A particle in a convex heptagon

The vertices are A(0, 0), B(1, 0), C(9, 2), D(9, 4), E(7, 6), F(5, 6) and G(0, 4). Bound the lowest eigenvalue λ of the continuum −∇² with hard walls.

Bounds are rounded outwards (lower ones down, upper ones up), and mean energies are rounded up. Gaps and errors come from the printed bounds.

Each side has a linear function d that vanishes on it, and a point's distance from it is d/|∇d|.

side | function | length | value at (4, 3) | length/distance
AB | d₁ = y | 1 | 3 | 1/3
BC | d₂ = 4y + 1 − x | 2√17 | 9 | 34/9
CD | d₃ = 9 − x | 2 | 5 | 2/5
DE | d₄ = 13 − x − y | 2√2 | 6 | 2/3
EF | d₅ = 6 − y | 2 | 3 | 2/3
FG | d₆ = 2x + 20 − 5y | √29 | 13 | 29/13
GA | d₇ = x | 4 | 4 | 1

The area is S = 39, the perimeter P = 25.460, and the last column adds up to Q = 9.0752. As 2d₂ + 3d₅ + d₆ = 40, the inradius is R ≤ 40/(2√17 + 3 + √29) ≤ 2.406. With j = 2.4048255… the first zero of J₀, the classical inequalities for convex regions give:

name | inequality | bound
Hersch | λ ≥ (π/2R)² | 0.4262
Makai | λ ≥ (πP/4S)² | 0.2628
Faber–Krahn | λ ≥ πj²/S | 0.4658
Pólya–Szegő | λ ≤ j²Q/2S | 0.6729
Pólya | λ ≤ (πP/2S)² | 1.052

Next, |∇ψ|² = (1/10)(∂xψ − 3∂yψ)² + (1/10)(3∂xψ + ∂yψ)². The longest chords in these directions are (20/13)×(1, −3) (between F and (85/13, 18/13)) and 3×(3, 1) (between D and (0, 1)). On a chord t×v, the squared derivative along v costs at least π²/t², so λ ≥ π²(169/4000 + 1/90) ≥ 0.5266.

Barta's bound is the infimum of −∇²φ/φ for a positive φ. With φ = d₁^0.1 d₂^0.9 d₃^0.6 d₄^0.4 d₅^0.3 d₆^0.7 d₇^0.7 that ratio is

0.09/d₁² + 1.53/d₂² + 0.24/d₃² + 0.48/d₄² + 0.21/d₅² + 6.09/d₆² + 0.21/d₇² − 0.72/(d₁d₂) + 0.08/(d₁d₄) + 0.06/(d₁d₅) + 0.7/(d₁d₆) − 1.08/(d₂d₃) + 2.16/(d₂d₄) + 2.16/(d₂d₅) + 27.72/(d₂d₆) + 1.26/(d₂d₇) − 0.48/(d₃d₄) + 1.68/(d₃d₆) + 0.84/(d₃d₇) − 0.24/(d₄d₅) − 1.68/(d₄d₆) + 0.56/(d₄d₇) − 2.1/(d₅d₆) − 1.96/(d₆d₇).

Exact Bernstein coefficients on 24 triangles show it to be at least 0.424. At (4.9, 3.7), where d = (3.7, 10.9, 4.1, 4.4, 2.3, 11.3, 4.9), it is 0.4249. This bound is below Faber–Krahn's.

Crouzeix–Raviart elements prove λ₂ ≥ 1.00, so Temple's bound is mean − variance/(1.00 − mean). The trial states are d₁d₂d₃d₄d₅d₆d₇ times a polynomial. The mean energy and variance below belong to the polynomial that is best for Temple, and Rayleigh's upper bound has its own.

degree | terms | mean | variance | Temple | Rayleigh | gap/Rayleigh | time
0 | 1 | 0.6733 | 0.225 | no bound | 0.6733 | – | 10 ms
1 | 3 | 0.6503 | 0.1997 | 0.0792 | 0.6472 | 88% | 10 ms
2 | 6 | 0.6356 | 0.1414 | 0.2475 | 0.6186 | 60% | 20 ms
4 | 15 | 0.6464 | 0.09677 | 0.3727 | 0.6069 | 39% | 30 ms
6 | 28 | 0.6519 | 0.0750 | 0.4364 | 0.6034 | 28% | 40 ms
8 | 45 | 0.6548 | 0.06293 | 0.4724 | 0.60228 | 22% | 70 ms

Lehmann–Goerisch with 831 quintic finite-element functions gives 0.6014650 ≤ λ ≤ 0.6014660. Measured from the latter, Temple's error at degree 8 is about 160 times Rayleigh's. At B, with 166.0°, ψ grows as r^1.08, but these polynomials as r².